Sharing out the kinetic energy in H₇⁶⁺ as a piece of the diamond lattice

Nuclei 1–7, each of charge 1, are fixed at (0,0,1), (1,1,2), (2,2,1), (3,1,0), (4,0,1), (5,1,2) and (6,2,1), in units of 1.2/√3. An electron in ℝ³, at distances r₁, …, r₇ from them, has H = −½Δ − 1/r₁ − … − 1/r₇ in atomic units. How well do fragments of fewer than 7 nuclei bound its ground energy E from below?

Bounds are rounded outwards (lower ones down, upper ones up). Gaps, and the percentages of them closed, come from the printed bounds.

The point group C₂ makes the sites within {1,7}, {2,6} and {3,5} equivalent. The distances are
site | to 1 | to 2 | to 3 | to 4 | to 5 | to 6 | to 7
1 | 0 | 1.2 | 1.96 | 2.30 | 2.77 | 3.6 | 4.38
2 | 1.2 | 0 | 1.2 | 1.96 | 2.30 | 2.77 | 3.6
3 | 1.96 | 1.2 | 0 | 1.2 | 1.96 | 2.30 | 2.77
4 | 2.30 | 1.96 | 1.2 | 0 | 1.2 | 1.96 | 2.30

If H is an average of Hamiltonians with charges on fewer sites, E is at least the average of their ground energies, since H's ground state is a trial state for each of these fragments. If each fragment's weight is shared among its images under C₂, it's enough to match the total charges 2 on {1,7}, 2 on {2,6}, 2 on {3,5} and 1 on {4}. Single atoms do best with charge 7 each and the weights 2/7, 2/7, 2/7 and 1/7, which gives E ≥ −24.5. For more sites, a search with linear programs picks weights, and charges in steps of 0.5. Beyond pairs it skips some sets of sites, favouring the most spread out. Pairs are certified in spheroidal coordinates, larger fragments by Birman–Schwinger.

With nearest-neighbour pairs:
−½Δ − 4/r₁ − 3/r₂ (sites 1.2 apart) ≥ −10.58, weight 1/2
−½Δ − 3/r₂ − 4/r₃ (sites 1.2 apart) ≥ −10.58, weight 1/6
−½Δ − 4/r₃ − 3/r₄ (sites 1.2 apart) ≥ −10.58, weight 1/3
The charges add up: (1/2)(4) = 2 on {1,7}; (1/2)(3) + (1/6)(3) = 2 on {2,6}; (1/6)(4) + (1/3)(4) = 2 on {3,5}; (1/3)(3) = 1 on {4}. So E ≥ −(1/2)(10.58) − (1/6)(10.58) − (1/3)(10.58) ≥ −10.58.

With all pairs:
−½Δ − 3.5/r₁ − 3.5/r₄ (sites 2.30 apart) ≥ −7.68, weight 2/7
−½Δ − 3.5/r₁ − 3.5/r₅ (sites 2.77 apart) ≥ −7.40, weight 1/7
−½Δ − 3.5/r₁ − 3.5/r₆ (sites 3.6 apart) ≥ −7.10, weight 1/7
−½Δ − 3.5/r₂ − 3.5/r₅ (sites 2.30 apart) ≥ −7.68, weight 3/7
The charges add up: (2/7)(3.5) + (1/7)(3.5) + (1/7)(3.5) = 2 on {1,7}; (1/7)(3.5) + (3/7)(3.5) = 2 on {2,6}; (1/7)(3.5) + (3/7)(3.5) = 2 on {3,5}; (2/7)(3.5) = 1 on {4}. So E ≥ −(2/7)(7.68) − (1/7)(7.40) − (1/7)(7.10) − (3/7)(7.68) ≥ −7.56.

With triples:
−½Δ − 2.5/r₁ − 2.5/r₃ − 2.5/r₅ (sites 1.96, 2.77, 1.96 apart) ≥ −5.82, weight 4/15
−½Δ − 2/r₁ − 2/r₃ − 2/r₆ (sites 1.96, 3.6, 2.30 apart) ≥ −4.01, weight 1/6
−½Δ − 2.5/r₁ − 2.5/r₃ − 2.5/r₆ ≥ −5.59, weight 2/15
−½Δ − 2/r₁ − 2/r₄ − 2/r₇ (sites 2.30, 4.38, 2.30 apart) ≥ −3.80, weight 1/6
−½Δ − 2.5/r₂ − 2.5/r₄ − 2.5/r₆ (sites 1.96, 2.77, 1.96 apart) ≥ −5.82, weight 4/15
The charges add up: (4/15)(2.5) + (1/6)(2) + (2/15)(2.5) + (1/6)(4) = 2 on {1,7}; (1/6)(2) + (2/15)(2.5) + (4/15)(5) = 2 on {2,6}; (4/15)(5) + (1/6)(2) + (2/15)(2.5) = 2 on {3,5}; (1/6)(2) + (4/15)(2.5) = 1 on {4}. So E ≥ −(4/15)(5.82) − (1/6)(4.01) − (2/15)(5.59) − (1/6)(3.80) − (4/15)(5.82) ≥ −5.16.

With quadruples:
−½Δ − 1/r₁ − 1.5/r₂ − 2/r₄ − 2/r₆ (sites 1.2, 2.30, 3.6, 1.96, 2.77, 1.96 apart) ≥ −4.38, weight 1/2
−½Δ − 2/r₁ − 2/r₃ − 2/r₅ − 1/r₆ (sites 1.96, 2.77, 3.6, 1.96, 2.30, 1.2 apart) ≥ −4.81, weight 1/4
−½Δ − 2/r₁ − 2/r₃ − 2/r₅ − 2/r₇ (sites 1.96, 2.77, 4.38, 1.96, 2.77, 1.96 apart) ≥ −5.04, weight 1/4
The charges add up: (1/2)(1) + (1/4)(2) + (1/4)(4) = 2 on {1,7}; (1/2)(3.5) + (1/4)(1) = 2 on {2,6}; (1/4)(4) + (1/4)(4) = 2 on {3,5}; (1/2)(2) = 1 on {4}. So E ≥ −(1/2)(4.38) − (1/4)(4.81) − (1/4)(5.04) ≥ −4.66.

All 7 nuclei together, with 9 Sturmian shells each, give −4.275 ≤ E ≤ −4.261 in 2.1 s. Gaps are measured from −4.261.
fragments | site sets tried | lower | gap/(−E) | previous gap closed | added time
atoms | 4 | −24.5 | 475% | – | –
nearest-neighbour pairs | 3 | −10.58 | 148% | 69% | 0.4 s
all pairs | 12 | −7.56 | 77% | 48% | 0.5 s
triples | 11 | −5.16 | 21% | 73% | 20 s
quadruples | 9 | −4.66 | 9.4% | 56% | 30 s

By weight, the chosen pairs are 2.55 apart, against 2.19 over all 21 pairs. Searching again without one pair and its equivalents takes −7.56 to −7.57 for {1,4}, −7.57 for {2,5}, −7.56 for {1,6} and −7.56 for {1,5}. The pair bound lets each fragment choose its own state, with these uncertified moments:
state | ⟨−½Δ⟩ | ⟨1/r⟩ at 1,7 | ⟨1/r⟩ at 2,6 | ⟨1/r⟩ at 3,5 | ⟨1/r⟩ at 4
{1,4}, charges 3.5, 3.5 | 5.97 | 1.95 | – | – | 1.95
{1,5}, charges 3.5, 3.5 | 6.07 | 1.92 | – | 1.92 | –
{1,6}, charges 3.5, 3.5 | 6.12 | 1.89 | 1.89 | – | –
{2,5}, charges 3.5, 3.5 | 5.97 | – | 1.95 | 1.95 | –
all 7 | 0.96 | 0.481 | 0.683 | 0.929 | 1.05
On average they pay 6.01 of kinetic energy for 13.6 of attraction, where the real state pays 0.96 for 5.2.

The nuclei repel by at least 11.15, so the −10.58 from nearest-neighbour pairs, unlike the atoms' bound, puts this geometry above −0.5, the energy of hydrogen and 6 distant bare nuclei.